Temple and Schur bounds for V₅ as a four-armed star

Site 1 is V⁴⁺ (s = 1/2); sites 2, 3, 4, 5 are V³⁺ (s = 1). H = Σ J Sᵢ·Sⱼ over 4 bonds (model values, cm⁻¹):
J = 40 on 1–2, 1–4
J = 35 on 1–3, 1–5
Bound E(S), the lowest energy of total spin S, and find the ground state's spin.

Bounds are rounded outwards (lower ones down, upper ones up), and the squared elements w and the terms of Schur's sum are rounded up. Errors and differences come from the printed numbers.

With S(…) summing spins, H is H₀ = 35 S₁·S(2,3,4,5) plus V = 5 S₁·S₂ + 5 S₁·S₄. If S(2,5), S(2,4,5) and S(2,3,4,5) have spins a, b and c, H₀ has Kambe's levels ε = −17.5 c(c+1) + 17.5 S(S+1) − 13.125. Piece by piece,
  5 S₁·S(2,4) ≥ −5×(1/2)×(2 + 1) = −7.5
So V ≥ −7.5.

By Weyl, a sector's nth level is at least its nth ε − 7.5; ρ is this bound for n = 2. Its first Kambe state has ⟨H⟩ = η ≥ E, where each bond of V adds J × projection factors × the dot product of the groups it joins. V's squared elements w to other states follow from 6j symbols, and only nonzero ones are listed. Temple gives E ≥ η − Σw/(ρ − η) if η < ρ. The Schur complement gives E ≥ L if L < ρ and Σ w/(ε − 7.5 − L) ≤ η − L.

S = 7/2, 4 multiplets: (a, b, c) = (2, 3, 4) at ε = −87.5, (1, 2, 3) at 52.5, (2, 2, 3) at 52.5, (2, 3, 3) at 52.5.
  η = −87.5 + 5×(1/4)×(−5/2) + 5×(1/4)×(−5/2) = −93.75, and ρ = 45.
  To (1, 2, 3) at 52.5: w = 5²×9/32 < 7.032
  To (2, 2, 3) at 52.5: w = (5 − 2×5)²×3/32 < 2.344
  To (2, 3, 3) at 52.5: w = (5 + 5)²×3/64 = 4.6875
  Temple: E ≥ −93.75 − 14.0635/138.75 ≥ −93.8514.
  Schur: L = −93.8513 works, as 7.032/138.8513 + 2.344/138.8513 + 4.6875/138.8513 ≤ 0.05065 + 0.01689 + 0.03376 = 0.1013 ≤ 0.1013.

S = 5/2, 9 multiplets: (a, b, c) = (1, 2, 3) at ε = −70, (2, 2, 3) at −70, (2, 3, 3) at −70, (0, 1, 2) at 35, …
  η = −70 + 5×(1/6)×(−2) + 5×(1/3)×(−2) = −75. The lowest ε is degenerate, so Weyl's E ≥ −77.5 stands.

Diagonalization certifies −93.84370 ≤ E(7/2) ≤ −93.84369. Errors from that upper end, relative to η − E ≈ −93.75 + 93.84369 = 0.09369, with Schur and Ritz keeping the lowest Kambe states exactly:
  Weyl: ≥ −95 (1234%)
  Temple: ≥ −93.8514 (8.2%)
  1 state: ≥ −93.8513 (8.1%), ≤ −93.75 (100%)
Second-order perturbation theory, −93.75 − 7.032/140 − 2.344/140 − 4.6875/140 ≈ −93.8505, is too low by 7.3% of η − E.

For other spins Weyl gives E(3/2) ≥ −60 from (0, 1, 2), E(1/2) ≥ −42.5 from (1, 0, 1), E(9/2) ≥ 62.5 from (2, 3, 4). So S = 7/2 is lowest, by between −77.5 + 93.84369 = 16.34369 and −75 + 93.8437 = 18.8437 cm⁻¹.